A quantum dot of 15 unit cubes in three layers

Layer 1:
· · · · ·
A · · · ·
· · B · ·

Layer 2:
· C · D E
F G H I J
K L M · ·

Layer 3:
· · · · ·
· N · · ·
· · O · ·

Layers are stacked along z, with x to the right and y up the page. Bound the lowest eigenvalue λ of the continuum −∇² in the union of A to O, with ψ = 0 on its surface. How is the kinetic energy shared between the directions?

Bounds, including the ranges in percent, are rounded outwards (lower ones down, upper ones up). Gaps and those ranges come from the printed bounds.

Enlarging the dot lowers λ, so the enclosing 5×3×3 box gives λ ≥ π²(1/25 + 1/9 + 1/9) ≥ 2.588. The ball of the same volume 15, with a radius just under 1.5300, lies lower too (Faber–Krahn), so λ ≥ π²/1.5300² ≥ 4.216. Along a wall-to-wall chord of length ℓ, the kinetic energy is at least π²/ℓ² per unit probability. Summed over the axis-parallel chords through a point, 1/ℓ² is 1/25 + 1/9 + 1/4 = 361/900 in G; 1/9 + 1/9 + 1/4 = 17/36 in M; 1/25 + 1/4 + 1/4 = 27/50 in F; 1/9 + 1/9 + 1 = 11/9 in L; 1/25 + 1/4 + 1 = 129/100 in H, I and J; 1/9 + 1/4 + 1 = 49/36 in K; and no less in A, B, C, D, E, N and O. So λ ≥ 361π²/900 ≥ 3.958.

A plane section, which costs at least its own lowest level (certified separately), can replace two of the chords. Each cube then pays for its section and for the chord normal to it.

normal | sections and their lower bounds | a cheapest cube | λ ≥
x | BHMO, CGLN 8.10; AFK 9.58; DI, EJ 12.33 | G: 8.10 + π²/25 | 8.49
y | AFGHIJN 7.64; BKLMO 8.00; DE 12.33; C 19.73 | G: 7.64 + π²/9 | 8.73
z | CDEFGHIJKLM 3.19; A, B, N, O 19.73 | M: 3.19 + π²/9 | 4.28

The inscribed 3×2×1 box FGHKLM gives λ ≤ 49π²/36 ≤ 13.44. A better trial state mixes the normalized ground states of four boxes, each extended by zero: u₁ on FGHKLM (3×2×1, level 13.44), u₂ on BMO (1×1×3, level 20.84), u₃ on AF (1×1×2, level 22.21) and u₄ on GN (1×1×2, level 22.21). Where they overlap, (∫uᵢuⱼ, ∫∇uᵢ·∇uⱼ) is (0.153, 0.718) for u₁u₂; (0.129, 0.779) for u₁u₃; (0.258, 1.56) for u₁u₄. These are rounded to the safe side, and ψ = 10u₁ + 2u₂ + u₃ + 2u₄ has ∫ψ² ≥ 128.02 and ∫|∇ψ|² ≤ 1645.11, so λ ≤ 12.86.

Hersch's method gives each shared face its own number p, and adds p∫ψ² over that face to the energy on one side and −p∫ψ² on the other, which changes nothing in total. Each cube then separates into intervals with these Robin coefficients at their ends (∞ at walls), and λ is at least the lowest cube's level. The table gives each interval's two coefficients and its ground state, with rounded constants and coordinates measured within the cube, and adds up the exact levels, each rounded down.

cube | x ends: ground state | y | z | level ≥
A | (∞, ∞): sin(πx) | (∞, ∞): sin(πy) | (∞, −3): sinh(2.98z) | 9.86 + 9.86 − 8.91 = 10.81
B | (∞, ∞): sin(πx) | (∞, ∞): sin(πy) | (∞, −3): sinh(2.98z) | 9.86 + 9.86 − 8.91 = 10.81
C | (∞, ∞): sin(πx) | (−3, ∞): sinh(2.98(1−y)) | (∞, ∞): sin(πz) | 9.86 − 8.91 + 9.86 = 10.81
D | (∞, 1.8): sin(2.25x) | (−2.2, ∞): sinh(2.14(1−y)) | (∞, ∞): sin(πz) | 5.04 − 4.58 + 9.86 = 10.32
E | (−1.8, ∞): sinh(1.68(1−x)) | (0.6, ∞): sin(1.88(1−y)) | (∞, ∞): sin(πz) | −2.82 + 3.53 + 9.86 = 10.57
F | (∞, −1): x | (1.2, ∞): sin(2.09(1−y)) | (3, ∞): sin(2.46(1−z)) | 4.37 + 6.03 = 10.40
G | (1, 1.2): cos(1.36x − 0.63) | (0.8, 3): sin(1.56(1−y) + 0.48) | (∞, 3): sin(2.46z) | 1.84 + 2.44 + 6.03 = 10.31
H | (−1.2, 2.2): sinh(1.12(1−x) + 0.56) | (−0.3, ∞): sin(1.35(1−y)) | (∞, ∞): sin(πz) | −1.26 + 1.82 + 9.86 = 10.42
I | (−2.2, 1.2): cosh(2.22(1−x) + 0.61) | (∞, 2.2): sin(2.33y) | (∞, ∞): sin(πz) | −4.91 + 5.41 + 9.86 = 10.36
J | (−1.2, ∞): sinh(0.790(1−x)) | (∞, −0.6): sin(1.05y) | (∞, ∞): sin(πz) | −0.63 + 1.10 + 9.86 = 10.33
K | (∞, −0.6): sin(1.05x) | (∞, −1.2): sinh(0.790y) | (∞, ∞): sin(πz) | 1.10 − 0.63 + 9.86 = 10.33
L | (0.6, −0.5): sinh(0.440x + 0.94) | (∞, −0.8): sin(0.759y) | (∞, ∞): sin(πz) | −0.20 + 0.57 + 9.86 = 10.23
M | (0.5, ∞): sin(1.84(1−x)) | (∞, 0.3): sin(1.74y) | (3, 3): sin(1.98z + 0.58) | 3.37 + 3.03 + 3.90 = 10.30
N | (∞, ∞): sin(πx) | (∞, ∞): sin(πy) | (−3, ∞): sinh(2.98(1−z)) | 9.86 + 9.86 − 8.91 = 10.81
O | (∞, ∞): sin(πx) | (∞, ∞): sin(πy) | (−3, ∞): sinh(2.98(1−z)) | 9.86 + 9.86 − 8.91 = 10.81

Hence λ ≥ 10.23, set by L, which beats the planes' 8.73. Subdividing tightens this. Each row below uses the optimal p on its grid for the lower bound, and Rayleigh–Ritz with piecewise triquadratic functions for the upper one. Graded parts grow as 1:3:5 from both ends.

parts per side | numbers p | functions | lower | upper | gap/upper | time
1 | 17 | 35 | 10.37 | 11.96 | 13% | 10 ms
2 equal | 248 | 567 | 10.67 | 11.72 | 9.0% | 40 ms
4 equal | 2432 | 5999 | 11.08 | 11.59 | 4.4% | 0.4 s
4 graded | 2432 | 5999 | 11.23 | 11.56 | 2.9% | 0.4 s
6 graded | 8712 | 22055 | 11.36 | 11.54 | 1.6% | 2.3 s

Let T be the ground state's kinetic energy along one axis. Multiplying that term by t is the same as dividing lengths along the axis by √t, and the new level is at most 11.54 + (t − 1)T.

axis | t | lower | upper | hence
x | 0.64 | 10.47 | 10.81 | T ≤ 2.98
x | 1.44 | 11.96 | 12.28 | T ≥ 0.954
y | 0.64 | 10.24 | 10.57 | T ≤ 3.62
y | 1.44 | 12.28 | 12.62 | T ≥ 1.68
z | 0.64 | 8.61 | 8.82 | T ≤ 8.14
z | 1.44 | 13.97 | 14.45 | T ≥ 5.52

With 11.36 ≤ λ ≤ 11.54, T is 8% to 27% of λ along x (the best trial state has 15.9%), 14% to 32% of λ along y (the best trial state has 22.2%) and 47% to 72% of λ along z (the best trial state has 61.9%).